Cluster expansion of a lattice gas on the Kekulé-distorted honeycomb lattice: how to share the energy among clusters

The infinite Kekulé-distorted honeycomb lattice has sites (0,−2), (2,−2), (−2,0), (2,0), (−2,2), (0,2), repeated with periods (7,0) and (0,7), with metric R² = x² + xy + y². Each site has an occupation n = 0 or 1, and H = Σ V nᵢnⱼ + Σ W nᵢnⱼnₖ − Σ μ nᵢ, counting each pair once, with couplings labelled by symmetry class. W acts on every image of the triangle (2,0), (−2,2), (0,2) (1 per site).

class | R² | example | pairs per site
1 | 4 | (2,0) to (0,2) | 1
2 | 9 | (2,0) to (5,0) | 1/2

Bound the ground-state energy per site, E₀, for (V₁, V₂, W, μ) = (3, 1, 1, 2), (3, −1, 1, 5) and (3, −1, −1, 1).

With spatial averages θ = ⟨n⟩, P = ⟨nᵢnⱼ⟩ and T = ⟨nᵢnⱼnₖ⟩, the energy per site is E = V₁P₁ + (1/2)V₂P₂ + WT − μθ. If a cluster's energy ε averages to E over its symmetry images, then E₀ ≥ min ε. Equal shares divide each coefficient by the number of such terms in the cluster. Optimized shares, from a linear program, move weight between terms that are congruent under the lattice's symmetries. Consistent marginals also allow differences of congruent products that are not in H, which average to zero too. Every bound is checked exactly on all states. The clusters need not be nested, and a site's letter also stands for its value.

sites | cluster | terms in θ, P₁, P₂, T | states up to symmetry
4 | a (2,−2), b (2,0), c (5,0), d (0,2) | 4, 2, 1, 1 | 12
6 | a (2,−2), b (7,−2), c (2,0), d (5,0), e (0,2), f (5,2) | 6, 4, 1, 2 | 24
9 | a (0,−2), b (2,−2), c (7,−2), d (−2,0), e (2,0), f (5,0), g (−2,2), k (0,2), l (5,2) | 9, 8, 1, 7 | 288
12 | a (0,−2), b (2,−2), c (7,−2), d (9,−2), e (−2,0), f (2,0), g (5,0), k (9,0), l (−2,2), m (0,2), o (5,2), p (7,2) | 12, 12, 1, 12 | 1120

The 4-site cluster can be checked by hand. The table below lists its states up to symmetry, with their sums of the terms in θ, P₁, P₂, T, and their energies.
For (3, 1, 1, 2), equal shares for (θ, P₁, P₂, T) are (−1/2, 3/2, 1/2, 1), which gives ε₁ ≥ −3/2. Adding (1/4)(a + d) − (1/2)b, which averages to 0, gives ε₁′ ≥ −1.
For (3, −1, 1, 5), equal shares are (−5/4, 3/2, −1/2, 1), which gives ε₂ ≥ −15/4. Adding −(1/8)(a + d) + (5/4)c − b, which averages to 0, gives ε₂′ ≥ −11/4.
For (3, −1, −1, 1), equal shares are (−1/4, 3/2, −1/2, −1), which gives ε₃ ≥ −1. Adding −(1/8)(a + d) + (1/4)c, which averages to 0, gives ε₃′ ≥ −3/4.

abcd | sums of its terms | 2ε₁ | 4ε₁′ | 4ε₂ | 8ε₂′ | 4ε₃ | 8ε₃′
0000 | 0, 0, 0, 0 | 0 | 0 | 0 | 0 | 0 | 0
0001 | 1, 0, 0, 0 | −1 | −1 | −5 | −11 | −1 | −3
0010 | 1, 0, 0, 0 | −1 | −2 | −5 | 0 | −1 | 0
0011 | 2, 0, 0, 0 | −2 | −3 | −10 | −11 | −2 | −3
0100 | 1, 0, 0, 0 | −1 | −4 | −5 | −18 | −1 | −2
0101 | 2, 1, 0, 0 | 1 | 1 | −4 | −17 | 4 | 7
0110 | 2, 0, 1, 0 | −1 | −4 | −12 | −22 | −4 | −6
0111 | 3, 1, 1, 0 | 1 | 1 | −11 | −21 | 1 | 3
1001 | 2, 0, 0, 0 | −2 | −2 | −10 | −22 | −2 | −6
1011 | 3, 0, 0, 0 | −3 | −4 | −15 | −22 | −3 | −6
1101 | 3, 2, 0, 1 | 5 | 10 | 1 | −8 | 5 | 8
1111 | 4, 2, 1, 1 | 5 | 10 | −6 | −12 | 2 | 4

For (3, 1, 1, 2), take particles only where x − y ≡ 2, 3 mod 7 (6-site cell). Its moments (θ, P₁, P₂, T) are (1/2, 0, 0, 0), so E₀ ≤ −1. The table gives a lowest state of each cluster under equal shares, and its lower bounds. Gaps, in brackets, are relative to the ordering energy (a uniformly random configuration’s energy minus this one’s), 1. Consistent marginals gain nothing over optimized shares on these clusters. An entry “same” repeats the bound to its left.

sites | lowest state | equal | optimized
4 | 1011 | −3/2 (50%) | −1
6 | 110011 | −4/3 (33%) | −1
9 | 011100011 | −10/9 (11%) | −1
12 | 010110100101 | −1 | same

So E₀ = −1. On 4 sites equal shares pick 1011, which, averaged over the cluster's symmetries, gives ⟨b⟩ = 0 but ⟨a⟩ = 1, although these are congruent.

For (3, −1, 1, 5), take vacancies only where y ≡ 0 mod 7 (6-site cell). Its moments are (2/3, 1/3, 2/3, 0), so E₀ ≤ −8/3. Gaps, in brackets, are relative to the ordering energy, −7/4 + 8/3 = 11/12. Consistent marginals gain nothing over optimized shares on these clusters.

sites | lowest state | equal | optimized
4 | 1011 | −15/4 (118%) | −11/4 (9.1%)
6 | 110011 | −10/3 (73%) | −11/4 (9.1%)
9 | 101011101 | −247/84 (30%) | −11/4 (9.1%)
12 | 100101101001 | −3 (36%) | −11/4 (9.1%)

So −11/4 ≤ E₀ ≤ −8/3.

For (3, −1, −1, 1), take particles only where 2x + y ≡ 2, 5, 10, 11 mod 14 (12-site cell). Its moments are (1/2, 0, 1/3, 0), so E₀ ≤ −2/3. Gaps, in brackets, are relative to the ordering energy, 2/3. Consistent marginals gain nothing over optimized shares on these clusters.

sites | lowest state | equal | optimized
4 | 0110 | −1 (50%) | −3/4 (13%)
6 | 001100 | −5/6 (25%) | −3/4 (13%)
9 | 100011100 | −17/18 (42%) | −3/4 (13%)
12 | 100101101001 | −1 (50%) | −3/4 (13%)

So −3/4 ≤ E₀ ≤ −2/3. On 4 sites equal shares pick 0110, which gives ⟨c⟩ = 1 but ⟨a⟩ = 0.

The linear programs for the two largest clusters took 0.1 s on 9 sites and 0.3 s on 12 sites.